Band minimum with Raman-type spin–orbit coupling, in a square lattice with plane group p4mm

A spin-½ particle in the infinite plane has H = p² + 0.5 p₁σy + 0.05 σz + V, where p₁ and p₂ are the components of −i∇ along ∇x and across it (on the side of ∇y), and

V = C₁ + 0.3 C₂
C₁ = cos x cos y
C₂ = cos 3x + cos 3y

Lengths are in units of a/2π and energies of (2πħ/a)²/2m, for a square of side a. Reciprocal vectors G = (h, j) have integer entries, and |G|² = h² + j². Bound its least energy E₁ over all Bloch vectors.

Bounds are rounded outwards (lower ones down, upper ones up), and squared distances are rounded up. Percentages come from the printed numbers.

Term by term V ≥ −(1×1 + 0.3×2) = −1.6, and subdividing the cell proves V ≥ v = −1.23. First bound E₀, the least energy of p² + V, whose eigenfunction is positive and so fully symmetric.

function | t = p² | mean square
f₁ = 1 | 0 | 1
f₂ = cos x cos y | 2 | 1/4
f₃ = cos 2x + cos 2y | 4 | 1
f₄ = cos 2x cos y + cos x cos 2y | 5 | 1/2
f₅ = cos 2x cos 2y | 8 | 1/4
f₆ = cos 3x + cos 3y | 9 | 1
f₇ = cos 4x cos y + cos x cos 4y | 17 | 1/2

C₁f₁ = f₂
C₂f₁ = f₆
Vf₁ = f₂ + 0.3 f₆
C₁f₂ = (1/4) f₁ + (1/4) f₃ + (1/4) f₅
C₂f₂ = (1/2) f₄ + (1/2) f₇
Vf₂ = 0.25 f₁ + 0.25 f₃ + 0.15 f₄ + 0.25 f₅ + 0.15 f₇

Orthogonal to f₁ and f₂, p² + V ≥ t + v ≥ 1 − 1.23 = −0.23. So E = −0.231 is a lower bound if the Schur complement of p² + V − E on f₁ and f₂ is nonnegative. Each other function lowers that by at most the product of its couplings over t + v − E, which leaves [[a, b], [b, c]], with
a = 0.231 − 0.09/8.001 ≥ 0.2197
c = 0.55775 − 0.0625/3.001 − 0.01125/4.001 − 0.015625/7.001 − 0.01125/16.001 ≥ 0.5311
b = 0.25
As a > 0 and ac ≥ b², E₀ ≥ −0.231. From above, f₁ + u f₂ has energy (0.5 u + 0.5 u²)/(1 + 0.25 u²), and u = −0.47 gives E₀ ≤ −0.118. More functions give −0.13201 ≤ E₀ ≤ −0.13200.

Without V the least energy is min [p² − √(0.25 p² + 0.0025)] = −0.0725, so E₁ ≥ −1.3025. Multiplying the minimizing spinor plane wave by that eigenfunction gives E₁ ≤ E₀ − 0.0725 ≤ −0.2045. Completing squares, H = (p₁ + 0.25σy)² + p₂² − 0.0625 + 0.05σz + V. A gauge field, even a matrix one, can't bring the kinetic energy below that of the spinor's modulus, so this diamagnetic inequality gives E₁ ≥ E₀ − 0.0625 − 0.05 ≥ −0.2446. Or give a share s of p² to the spin terms and the rest to V, and add the two parts' least energies. These rows include the best of s = 0.1, 0.2, …, 0.9:

s | spin part ≥ | lattice part ≥ | E₁ ≥
0.2 | −0.3145 | −0.1631 | −0.4776
0.4 | −0.1603 | −0.2122 | −0.3725
0.6 | −0.1102 | −0.2991 | −0.4093

V's symmetries that keep the two axes, with the spin turned to match and time reversed for each reflection, leave 1/4 of the zone, a quadrilateral with corners Γ = (0, 0), X = (1/2, 0), X′ = (0, 1/2) and M = (1/2, 1/2). Keep 138 spinor waves, and use H ≥ p² − 0.5 |p| − 1.28 on the rest, with |p| ≥ |G| − max |k|, in a Schur complement at energy 0.5, to get a lower matrix. Cut the domain into cells, and let μ be the lower matrix's least eigenvalue at k, which is at most the lowest band there. For any point c, μ − |k − c|² is concave in k, so its least value at the corners bounds the whole cell. With rounded entries, eight triangles give E₁ ≥ −0.2087:

corners | μ there | c | squared distance to c | least difference
Γ, X′, (1/4, 1/4) | −0.1893, 0.0058, −0.1513 | (0.09, 0.09) | 0.0162, 0.1762, 0.0512 | −0.2055
Γ, (1/8, 0), (1/8, 1/8) | −0.1893, −0.2000, −0.1866 | (0.11, 0.01) | 0.0122, 0.0004, 0.0135 | −0.2015
(1/8, 0), (3/16, 1/16), (1/8, 1/8) | −0.2000, −0.2017, −0.1866 | (0.16, 0.04) | 0.0029, 0.0013, 0.0085 | −0.2030
(1/8, 0), (1/4, 0), (3/16, 1/16) | −0.2000, −0.2055, −0.2017 | (0.21, 0) | 0.0073, 0.0016, 0.0045 | −0.2073
(1/8, 1/8), (1/4, 0), (1/4, 1/4) | −0.1866, −0.2055, −0.1513 | (0.23, 0.02) | 0.0221, 0.0008, 0.0533 | −0.2087
(1/4, 0), X, (1/4, 1/4) | −0.2055, −0.1459, −0.1513 | (0.26, 0.02) | 0.0005, 0.0580, 0.0530 | −0.2060
(1/4, 1/4), X′, M | −0.1513, 0.0058, 0.0170 | (1/4, 1/4) | 0, 0.1250, 0.1250 | −0.1513
(1/4, 1/4), X, M | −0.1513, −0.1459, 0.0170 | (0.37, 0.13) | 0.0288, 0.0338, 0.1538 | −0.1801

Ritz's value at about (0.223, 0), found by the bisection below, gives E₁ ≤ −0.205903. The slack is the distance to the best upper bound, as a share of E₀ − E₁ ≈ 0.0739. Now bisect the worst cell repeatedly, each half keeping its parent's bound if that is better. Here the corner values and distances aren't rounded.

method | E₁ ≥ | slack | time
diamagnetic | −0.2446 | 52% | –
sharing, s = 0.4 | −0.3725 | 225% | –
two triangles | −0.2396 | 46% | 26 ms
eight triangles | −0.2071 | 1.6% | 0.2 s
30 triangles | −0.205909 | 0.0081% | 0.6 s

So −0.205909 ≤ E₁ ≤ −0.205903. At Γ the band is at least −0.1893, so the minimum isn't there. The spin terms gain between 1.01 and 1.02 times what they do without V. At other couplings:

spin–orbit terms times | E₀ − E₁ | without V | a near-best k
0.5 | [0.0517, 0.0518] | 0.0500 | (0, 0)
1 | [0.0738, 0.0740] | 0.0725 | (0.22, 0)
1.5 | [0.1457, 0.1458] | 0.1451 | (0.37, 0)